Three-photon Rabi model with a Stark term and a Kerr term: bounds on ⟨σz⟩

A doublet (σz = ±1, σ₊ = σ₋† = |↑⟩⟨↓|) couples to an untruncated oscillator a. In units of a's quantum,
H = a†a + 0.5σz + 0.25σz a†a + 0.05a†²a² + 0.02(a³ + a†³)(σ₊ + σ₋).
Enclose ⟨σz⟩ in the lowest of the states that H connects to |0,↓⟩ (no quanta).

Bounds are rounded outwards (lower ones down, upper ones up), and pivots are rounded down. Widths come from the printed numbers.

a³σ₊ annihilates |0,↓⟩, and a†³σ₊ and a†³σ₋ alternately generate |0,↓⟩, |3,↑⟩, |6,↓⟩, |9,↑⟩, |12,↓⟩, …. In this chain d(n) = ⟨n|H|n⟩ and β(n) = ⟨n−1|H|n⟩², counting sites from 0.
|6j,↓⟩: d(2j) = 6j − 0.5 − 0.25(6j) + 0.05(6j)(6j−1) = 1.8j² + 4.2j − 0.5, β(2j) = 0.0004(6j)(6j−1)(6j−2).
|6j+3,↑⟩: d(2j+1) = (6j+3) + 0.5 + 0.25(6j+3) + 0.05(6j+3)(6j+2) = 1.8j² + 9j + 4.55, β(2j+1) = 0.0004(6j+3)(6j+2)(6j+1).
Thus d = −0.5, 4.55, 5.5, 15.35, 15.1, 29.75, 28.3, 47.75, … and β = 0, 0.0024, 0.048, 0.2016, 0.528, 1.092, 1.9584, 3.192, ….

The lowest state is a trial state for H + εσz, whose lowest level therefore obeys E(ε) ≤ E(0) + ε⟨σz⟩. So E(0) is needed from above, and E(±ε) from below. The state ψ = (100, −1) has Σψ² = 10001 and Σdψ² = −5000 + 4.55 = −4995.45, and the links subtract 2(100√0.0024) ≥ 9.7, so ⟨H⟩ ≤ (−4995.45 − 9.7)/10001 ≤ −0.5004. Its own value of σz, (−10000 + 1)/10001 ≈ −1.00, is no bound.

For ε = 0.05, d(2j) = 1.8j² + 4.2j − 0.55 and d(2j+1) = 1.8j² + 9j + 4.6. For any weight q > 0, a link can lower the energy by at most qψ(n)² + (β/q)ψ(n−1)², by a completed square. So H ≥ diag R, with R(n) = d(n) − q(n) − β(n+1)/q(n+1) and q(0) = 0. The weights q(2j) = 0.05(6j)(6j−1) and q(2j+1) = 0.05(6j+3)(6j+2) give
R(2j) = 1.8j² + 4.2j − 0.55 − 0.05(6j)(6j−1) − 0.008(6j+1) = 4.452j − 0.558,
R(2j+1) = 1.8j² + 9j + 4.6 − 0.05(6j+3)(6j+2) − 0.008(6j+4) = 7.452j + 4.268.
Beyond site 3, R(n) ≥ R(4) = 8.346 ≥ x = −0.5506, so there the pivots of H − x, eliminated inwards by p(n) = d(n) − x − β(n+1)/p(n+1), are at least q(n). From q(4) = 6.6, rounding down:
p(3): 15.9506 − 0.528/6.6 → 15.8706
p(2): 6.0006 − 0.2016/15.8706 → 5.9878
p(1): 5.1506 − 0.048/5.9878 → 5.1425
p(0): 0.0006 − 0.0024/5.1425 → 0.0001
All are positive, so E(0.05) ≥ −0.5506.

For ε = −0.05, d(2j) = 1.8j² + 4.2j − 0.45 and d(2j+1) = 1.8j² + 9j + 4.5. The same q gives R(2j) = 4.452j − 0.458 and R(2j+1) = 7.452j + 4.168. Beyond site 3, R(n) ≥ R(4) = 8.446 ≥ x = −0.4506, and from q(4) = 6.6:
p(3): 15.7506 − 0.528/6.6 → 15.6706
p(2): 6.0006 − 0.2016/15.6706 → 5.9877
p(1): 4.9506 − 0.048/5.9877 → 4.9425
p(0): 0.0006 − 0.0024/4.9425 → 0.0001
So E(−0.05) ≥ −0.4506.

Hence ⟨σz⟩ ≥ (−0.5506 + 0.5004)/0.05 = −1.004 (which is trivial) and ⟨σz⟩ ≤ (−0.5004 + 0.4506)/0.05 = −0.996. With more digits in the energies:
last site kept | ε | lower | upper | width/range of σz
1 | ±0.1 | −0.999848 | −0.999771 | 3.9e-5
1 | ±0.01 | −1.00012 | −0.99950 | 3.1e-4
1 | ±0.001 | −1.0029 | −0.9967 | 0.0031
3 | ±0.1 | −0.999819 | −0.999803 | 8.0e-6
3 | ±0.01 | −0.9998120 | −0.9998104 | 8.0e-7
3 | ±0.001 | −0.99981140 | −0.99981110 | 1.5e-7
5 | ±0.1 | −0.999819 | −0.999803 | 8.0e-6
5 | ±0.01 | −0.9998120 | −0.9998104 | 8.0e-7
5 | ±0.001 | −0.99981140 | −0.99981110 | 1.5e-7

The curvature −E″(0) ≈ 1.5e-4 adds about 1.5e-4|ε| to the width at small ε, while errors in the energies are divided by |ε|. From the row with last site 5 and ε = ±0.001, −0.99981140 ≤ ⟨σz⟩ ≤ −0.99981110.